How densely can fermions fill a Landau level with some angular momenta forbidden?

Fermions with two flavours occupy one Landau level of the infinite plane, with magnetic length 1, and m is a pair's relative angular momentum. We bound the greatest filling ν, in particles per flux quantum, at which (a) no pair has m = 0, 1 or 5; (b) no pair has m = 0, 1, 3 or 5; (c) no pair has m = 0, 1, 2, 3, 4 or 5.

Ceilings on ν are rounded up, and ratios come from the printed numbers.

The guiding centres Rⱼ have a structure factor s = ⟨|Σⱼ exp(ik·Rⱼ)|²⟩/N ≥ 0, averaged over angles and without the mean density's peak. Write x = k² and [f] = ∫s f exp(−x/2) dx. A particle has on average aₘ = 2ν − 2(−1)ᵐ + [Lₘ] ≥ 0 partners of relative angular momentum m, with Laguerre's Lₘ(x). Swapping a pair's flavours gives −(−1)ᵐ, so the SU(2) generators' structure factor, also nonnegative, has moments [Lₘ]′ = 3 − (3/2)aₘ for even m and −3 + (1/2)aₘ for odd m. A nonnegative function has a nonnegative moment, and adding amplitudes until only ν is left caps ν. Interval arithmetic proves each inequality for all x ≥ 0.

(a) a₀ = a₁ = a₅ = 0. Halperin's state, with powers 7 (like) and 6 (unlike), reaches ν = 2/13.
W = 0.742L₀ + 0.2305L₁ + 0.0495L₂ − 0.006L₃ − 0.01L₄ − 0.0065L₅ = 0.9995 − 0.239x − 0.0935x²/2 + 0.111x³/6 − 0.0425x⁴/24 + 0.0065x⁵/120 ≥ 0
Y = 0.052L₀ + 0.013L₁ + 0.033L₂ + 0.012L₃ + 0.002L₄ − 0.001L₅ = 0.111 − 0.118x + 0.071x²/2 − 0.01x³/6 − 0.003x⁴/24 + 0.001x⁵/120 ≥ 0

x | 0.5 | 1 | 2 | 4 | 5.6 | 7 | 13.2 | 17.9
W | 0.871 | 0.731 | 0.456 | 0.082 | 0.001 | 0.040 | 0.194 | 5.588
Y | 0.061 | 0.027 | 0.002 | 0.077 | 0.194 | 0.293 | 0.450 | 2.295

So 0 ≤ [W] + [Y]′ + 0.013a₄ = 1.316 − 1.999ν, and ν ≤ 0.6584.

(b) a₀ = a₁ = a₃ = a₅ = 0. Halperin's state, with powers 7 (like) and 6 (unlike), reaches ν = 2/13.
W = 0.38L₀ + 0.2385L₁ + 0.165L₂ + 0.102L₃ + 0.0655L₄ + 0.031L₅ + 0.017L₆ = 0.999 − 1.3935x + 1.429x²/2 − 1.014x³/6 + 0.4755x⁴/24 − 0.133x⁵/120 + 0.017x⁶/720 ≥ 0
Y = 0.226L₀ + 0.141L₁ + 0.11L₂ + 0.066L₃ + 0.051L₄ + 0.03L₅ + 0.014L₆ = 0.638 − 0.997x + 1.124x²/2 − 0.85x³/6 + 0.411x⁴/24 − 0.114x⁵/120 + 0.014x⁶/720 ≥ 0

x | 0.5 | 1 | 1.8 | 2.1 | 4 | 6.1 | 6.7 | 10
W | 0.461 | 0.170 | 0.008 | 0.001 | 0.075 | 0.013 | 0.004 | 0.417
Y | 0.263 | 0.078 | 0.001 | 0.007 | 0.066 | 0.002 | 0.020 | 0.896

So 0 ≤ [W] + [Y]′ + 0.011a₄ + 0.004a₆ = 1.004 − 1.998ν, and ν ≤ 0.5026.

(c) a₀ = a₁ = a₂ = a₃ = a₄ = a₅ = 0. Halperin's state, with powers 7 (like) and 6 (unlike), reaches ν = 2/13.
W = 0.3997L₀ + 0.23985L₁ + 0.16705L₂ + 0.10185L₃ + 0.05975L₄ + 0.02535L₅ + 0.0063L₆ − 0.0001L₇ = 0.99975 − 1.28235x + 1.177x²/2 − 0.71685x³/6 + 0.2775x⁴/24 − 0.06105x⁵/120 + 0.0056x⁶/720 + 0.0001x⁷/5040 ≥ 0
Y = 0.0042L₀ − 0.0001L₁ + 0.0025L₂ − 0.0001L₃ + 0.0025L₄ − 0.0001L₅ + 0.0042L₆ = 0.0131 − 0.0393x + 0.0792x²/2 − 0.0929x³/6 + 0.065x⁴/24 − 0.0251x⁵/120 + 0.0042x⁶/720 ≥ 0

x | 0.5 | 0.8 | 2.2 | 4.6 | 7.8 | 12.6 | 20.1
W | 0.491 | 0.294 | 0.0003 | 0.128 | 0.001 | 1.262 | 0.143
Y | 0.002 | 0.0001 | 0.007 | 0.0003 | 0.068 | 0.010 | 29.99

So 0 ≤ [W] + [Y]′ + 0.0001a₇ = 0.5728 − 1.9995ν, and ν ≤ 0.2865.

Optimized ceilings on ν follow, first from the pair constraints up to a given m, and last with one group of them left out.

Constraints | (a) | (b) | (c) | Time
m ≤ 5 | 0.6510 | 0.5890 | 0.3334 | 0.04 s
m ≤ 7 | 0.6293 | 0.4963 | 0.2858 | 0.06 s
m ≤ 11 | 0.6186 | 0.4554 | 0.2748 | 0.09 s
m ≤ 15 | 0.6156 | 0.4389 | 0.2678 | 0.1 s
m ≤ 19 | 0.6140 | 0.4359 | 0.2652 | 0.2 s
m ≤ 18 without aₘ ≥ 0 | 0.6466 | 0.4694 | 0.2799 | –
m ≤ 19 without the flavour channel | 0.6922 | 0.6922 | 0.2776 | –

So the greatest filling lies (a) between 2/13 and 0.6140, a ratio of 3.99; (b) between 2/13 and 0.4359, a ratio of 2.83; (c) between 2/13 and 0.2652, a ratio of 1.72. With pair constraints alone, the relaxations' optima begin with these uncertified amplitudes, where 0 means under 0.0005:

m | 0 | 1 | 2 | 3 | 4 | 5 | 6 | 7 | 8 | 9
(a) aₘ | 0 | 0 | 3.01 | 2.81 | 0 | 0 | 0 | 2.96 | 0 | 2.41
(b) aₘ | 0 | 0 | 2.43 | 0 | 0 | 0 | 0 | 5.84 | 0 | 1.57
(c) aₘ | 0 | 0 | 0 | 0 | 0 | 0 | 3.73 | 2.31 | 0 | 0